Single positivity conditions for spinless fermions on a graph of five sites and five bonds

The c are fermion operators, and n = c†c. There are N particles. Enclose the lowest eigenvalue E₀ of
  H = 2n₁n₂ + 2n₂n₃ + 2n₂n₄ + 2n₃n₄ + 2n₄n₅ + (c†₁c₂ + c†₂c₃ + c†₂c₄ + c†₃c₄ + c†₄c₅ + h.c.); N = 3

Bounds are rounded outwards (lower ones down, upper ones up). Percentages come from the rounded numbers as printed.

H is unchanged by complex conjugation and the site permutation (1 5)(2 4). Average the ground state over the group that these generate, and write ≃ between operators that then have equal means. Then H ≃ 4c†₁c₂ + 4c†₂c₃ + 2c†₂c₄ + 4n₁n₂ + 4n₂n₃ + 2n₂n₄. The aim is to write this as a constant plus positive multiples of operators P with ⟨P⟩ ≥ 0. Below, |A|² is A†A. The standard conditions D, Q and G are A†A for A made of cc, c†c† and c†c, while T1 and T2 are A†A + AA† for ccc and c†cc.

With inequalities on single sites and bonds, the operators are
  P₁ = Σn − 3 ≃ −3 + 2n₁ + 2n₂ + n₃ (mean 0)
  P₂ = (1 − n₁)(1 − n₂) = 1 − n₁ − n₂ + n₁n₂ (Q)
  P₃ = |n₁(1 − n₂) + c†₁c₂|² = n₁ + n₂ − 2n₁n₂ + (c†₁c₂ + h.c.) ≃ n₁ + n₂ + 2c†₁c₂ − 2n₁n₂
  P₄ = |n₁(1 − n₂) + 2c†₁c₂|² = n₁ + 4n₂ − 5n₁n₂ + (2c†₁c₂ + h.c.) ≃ n₁ + 4n₂ + 4c†₁c₂ − 5n₁n₂
  P₅ = n₂n₃ (D)
  P₆ = (1 − n₂)(1 − n₃) = 1 − n₂ − n₃ + n₂n₃ (Q)
  P₇ = |n₂(1 − n₃) + c†₂c₃|² = n₂ + n₃ − 2n₂n₃ + (c†₂c₃ + h.c.) ≃ n₂ + n₃ + 2c†₂c₃ − 2n₂n₃
  P₈ = n₂n₄ (D)
  P₉ = |n₂(1 − n₄) + c†₂c₄|² = n₂ + n₄ − 2n₂n₄ + (c†₂c₄ + h.c.) ≃ 2n₂ + 2c†₂c₄ − 2n₂n₄
Then 2H ≃ 7P₁ + 17P₂ + 2P₃ + P₄ + 5P₅ + 11P₆ + 4P₇ + 8P₈ + 2P₉ − 7, so E₀ ≥ −7/2 = −3.5.

Allowing triangles too, the new operators are
  P₁₀ = |2n₂(1 − n₃) + c†₂c₃|² = 4n₂ + n₃ − 5n₂n₃ + (2c†₂c₃ + h.c.) ≃ 4n₂ + n₃ + 4c†₂c₃ − 5n₂n₃
  P₁₁ = |3n₂(1 − n₃) + c†₂c₃|² = 9n₂ + n₃ − 10n₂n₃ + (3c†₂c₃ + h.c.) ≃ 9n₂ + n₃ + 6c†₂c₃ − 10n₂n₃
  P₁₂ = |2c₂ + c₃ + 2c₄|² = 4n₂ + n₃ + 4n₄ + (2c†₂c₃ + 4c†₂c₄ + 2c†₃c₄ + h.c.) ≃ 8n₂ + n₃ + 8c†₂c₃ + 8c†₂c₄
  P₁₃ = n₂n₃n₄ + (1 − n₂)(1 − n₃)(1 − n₄) = 1 − n₂ − n₃ − n₄ + n₂n₃ + n₂n₄ + n₃n₄ ≃ 1 − 2n₂ − n₃ + 2n₂n₃ + n₂n₄ (T1)
Then 76H ≃ 291P₁ + 671P₂ + 26P₃ + 63P₄ + 195P₆ + 35P₁₀ + 2P₁₁ + 19P₁₂ + 152P₁₃ − 145, so E₀ ≥ −145/76 ≥ −1.9079.

For an upper bound, take the state (unnormalized; a ket lists its sites' occupations, and its own creation operators stand in the order of those sites):
  |11100⟩ − |11010⟩ + 2|11001⟩ + 3|10110⟩ − 7|10101⟩ + 2|10011⟩ − |01110⟩ + 3|01101⟩ − |01011⟩ + |00111⟩ on sites 1, 2, 3, 4 and 5, with ⟨c†₁c₂⟩ = ⟨c†₄c₅⟩ = −13/40, ⟨c†₂c₃⟩ = ⟨c†₃c₄⟩ = −9/40, ⟨c†₂c₄⟩ = −1/40, ⟨n₁n₂⟩ = ⟨n₄n₅⟩ = 3/40, ⟨n₂n₃⟩ = ⟨n₃n₄⟩ = 11/80, ⟨n₂n₄⟩ = 3/80
This gives 4·(−13/40) + 4·(−9/40) + 2·(−1/40) = −9/4 from the hopping and 4·(3/40) + 4·(11/80) + 2·(3/80) = 37/40 from the interaction. So ⟨H⟩ = −1.325.

Hence −1.9079 ≤ E₀ ≤ −1.325, a gap of 26% of the energy that the trial state gains by hopping (2.25). Numerically (uncertified) E₀ ≈ −1.3410, so the lower bound has 97% of the slack.